6 repelling beads joined by 12 springs into a bipyramid over a 4-gon

Classical beads a to f move in a plane. Each of the springs ab, ad, ae, af, bc, be, bf, cd, ce, cf, de, df has the energy r²/2, and each of the 15 pairs of beads adds −ln r, r being their distance. Springs can cross. Enclose the lowest energy E₀.

Bounds are rounded outwards (lower ones down, upper ones up), the best c down, and energies in other dimensions up. Unless stated otherwise, gaps come from the printed bounds.

For any w > 0, −ln r ≥ m(w) − wr²/2 with m = (1 + ln w)/2, and equality at w = 1/r². Giving each pair a weight w leaves Σ m(w) plus a quadratic form in the positions, with the matrix Ω = L − L(w), where L is the springs' graph Laplacian and L(w) that of the weights. So Ω ⪰ 0 proves E₀ ≥ Σ m(w).

Equal weights. The degrees are 4, 4, 4, 4, 4, 4, and det(λ − L) = λ(λ − 4)³(λ − 6)². Its lowest nonzero root, 4, must cover the eigenvalue 6w of L(w), so w = 0.6666 (rounded down) and E₀ ≥ 4.45.

Paths. There are 12, 3 pairs at graph distances D = 1, 2. Try w = c/D². By Cauchy–Schwarz a pair's r² is at most D times the sum of r² along a shortest path, so it loads each spring there by c/D, shared equally among such paths. The loads, divided by c, are
ab ad ae af bc be bf cd ce cf de df: 1 + (1/2)/2 = 1.25
Loads up to 1 keep Ω ⪰ 0, so c ≈ 0.8000. The unrounded c gives m ≈ 0.3884, −0.3047 and E₀ ≥ 3.74. Testing Ω directly allows c = 0.8888, for 4.53.

Free weights. E is convex in the Gram matrix of the beads, so its minimum in 5 dimensions is easy to find, and its unrounded distances give the best w, here rounded down.
pairs | D | r | w | m | r in 2D
ab ad ae af bc be bf cd ce cf de df | 1 | 1.118 | 0.8 | 0.3884 | 0.79–1.37
ac bd ef | 2 | 1.581 | 0.4 | 0.0419 | 1.58
Ω has the diagonal 0.4, 0.4, 0.4, 0.4, 0.4, 0.4, and exact elimination finds only the positive pivots 0.400, 0.300. So E₀ ≥ 4.78. Weights of 14 digits (<0.01 s) give 4.78, and with the best of 150 descents in 2D,
4.78 ≤ E₀ ≤ 5.65.

Relative to the spring energy, which the virial theorem fixes at 7.5, the gap is 16% with equal weights, 25% with paths, 15% with the best c and 12% with free weights. The relaxed optimum spans 3 dimensions (numerically), with Σx² = 1.25, 1.25, 1.25 along its principal axes. The trial has Σx² = 1.88, 1.88. Of the gap, from unrounded values, under 0.1% is the quadratic form Ω, and the tangents lose over 99.9%, led by the row of ab (over 99.9%). The best energies found in 1D (8.59) and in 3D (4.79) obey the same bound.